Dicke model of 10 + 10 + 20 qubits

Qubits with Pauli matrices X, Y, Z form groups of N = 10, 10 and 20, and Σₛ sums over group s. They couple to an untruncated mode through q = a + a† and yₛ = ΣₛXᵢ/√Nₛ. In units of a's quantum,
H = a†a + 0.5Σ₁Zᵢ + 0.75Σ₂Zᵢ + 2Σ₃Zᵢ + 0.6qy₁ + 0.6qy₂ + 0.2qy₃.
Enclose the ground energy E over all spin sectors, and ⟨q²⟩.

Bounds are rounded outwards (lower ones down, upper ones up), and product states' energies are rounded up. Gaps come from the printed numbers.

With |A|² = A†A, a†a = |a − a†|²/4 + q²/4 − 1/2, so the commuting coordinates x = (q, y₁, y₂, y₃) have the potential xᵀKx/4, with K = [1, 1.2, 1.2, 0.4; 1.2, 0, 0, 0; 1.2, 0, 0, 0; 0.4, 0, 0, 0]. The qubits' splittings are Δ = 1, 1.5, 4. If each group were an oscillator (Holstein–Primakoff), the squared frequencies would be the eigenvalues of diag(1, 1, 1.5, 4)(K + diag(0, 1, 1.5, 4)), so z⁴ − 20.25z³ + 69.26z² − 25.17z − 51.84 = 0 and z ≈ −0.653, 1.45, 3.41, 16.0. A negative root means that ⟨X⟩ = 0 is unstable at large N, so there is no estimate. A product state with ⟨X⟩ = 0.939, 0.876, 0.158, and each mode in its best Gaussian state, gives E ≤ −57.6869. Ritz's method on 4459 permutation-symmetric states about it gives E ≤ −57.7299, a gain of C ≈ 0.0430.

From below, subtract |A|²/4 for one operator A on each mode and each qubit, as if the ground state were a Gaussian in x.
For a: A = (a − a†) + 0.868q + 1.276y₁ + 0.849y₂ + 0.084y₃. Its commutator leaves (0.868 − 1)/2 = −0.066.
For a qubit of group 1: A = −icY + 1.703(X − y₁/√10) + (0.294q + 0.993y₁ − 0.284y₂ − 0.006y₃)/√10. Its own X has the weight 1.703 + (0.993 − 1.703)/10 = 1.632, so c = 1/1.632 ≈ 0.61275 makes the commutator supply 0.5Z. In the sum over the group, Σ(X − y/√N)² = N − y² and its cross terms cancel, so the group costs 10(c² + 1.703²)/4 ≤ 8.1892.
For a qubit of group 2: A = −icY + 1.764(X − y₂/√10) + (0.363q − 0.528y₁ + 1.519y₂ − 0.007y₃)/√10. Its own X has the weight 1.764 + (1.519 − 1.764)/10 = 1.7395, so c = 1.5/1.7395 ≈ 0.86232, and the cost is 10(c² + 1.764²)/4 ≤ 9.6383.
For a qubit of group 3: A = −icY + 2.013(X − y₃/√20) + (0.165q − 0.052y₁ − 0.031y₂ + 2.011y₃)/√20. Its own X has the weight 2.013 + (2.011 − 2.013)/20 = 2.0129, so c = 4/2.0129 ≈ 1.987183, and the cost is 20(c² + 2.013²)/4 ≤ 40.0054.
Let W's rows be the linear forms in x that end each A. What is left of K is
K + diag(0, 1.703², 1.764², 2.013²) − WᵀW = [0.001146, 0.000734, 0.000282, −0.000422; 0.000734, 0.004496, −0.000892, −0.00035; 0.000282, −0.000892, 0.001917, −0.000046; −0.000422, −0.00035, −0.000046, 0.000907].
That is positive semidefinite, with the nonzero pivots 0.0011, 0.0040, 0.0016, 7.5e-4, so E ≥ −0.066 − 8.1892 − 9.6383 − 40.0054 = −57.8989.

With more digits, and with parts of W left out:
restriction | lower bound | gap/C | time
no x in the mode's A (adiabatic) | −58.188 | 11 | 10 ms
W diagonal | −59.859 | 50 | 10 ms
no q in the qubits' A | −57.993 | 6.1 | 10 ms
no y in the mode's A | −58.183 | 11 | 10 ms
no restriction | −57.8834 | 3.6 | 10 ms

Re-optimized squares give H + 0.05q² ≥ −55.8323 and H − 0.01q² ≥ −58.428. Subtracting E ≤ −57.7299 and dividing shows 37.952 ≤ ⟨q²⟩ ≤ 69.81 in the ground state, where a's vacuum has 1.

With one thing changed, and C taken afresh in each row:
change | product state's ⟨X⟩ | its energy | oscillator estimate | E | gap/C
mode–qubit couplings × 0.25 | 0, 0, 0 | −52.500000 | −52.521814 | [−52.521783, −52.521767] | 7.4e-4
× 0.5 | 0, 0, 0 | −52.50000 | −52.60718 | [−52.60590, −52.60521] | 0.0066
× 0.75 | 0.742, 0.594, 0.065 | −53.083 | unstable | [−53.352, −53.200] | 1.3
× 1.5 | 0.99, 0.978, 0.379 | −76.611 | unstable | [−76.727, −76.633] | 4.3
× 2 | 0.997, 0.994, 0.612 | −107.665 | unstable | [−107.748, −107.685] | 3.2
each N × 4 | 0.939, 0.876, 0.158 | −230.747 | unstable | [−230.941, −230.790] | 3.5
each N × 20 | 0.939, 0.876, 0.158 | −1153.739 | unstable | [−1153.932, −1153.782] | 3.5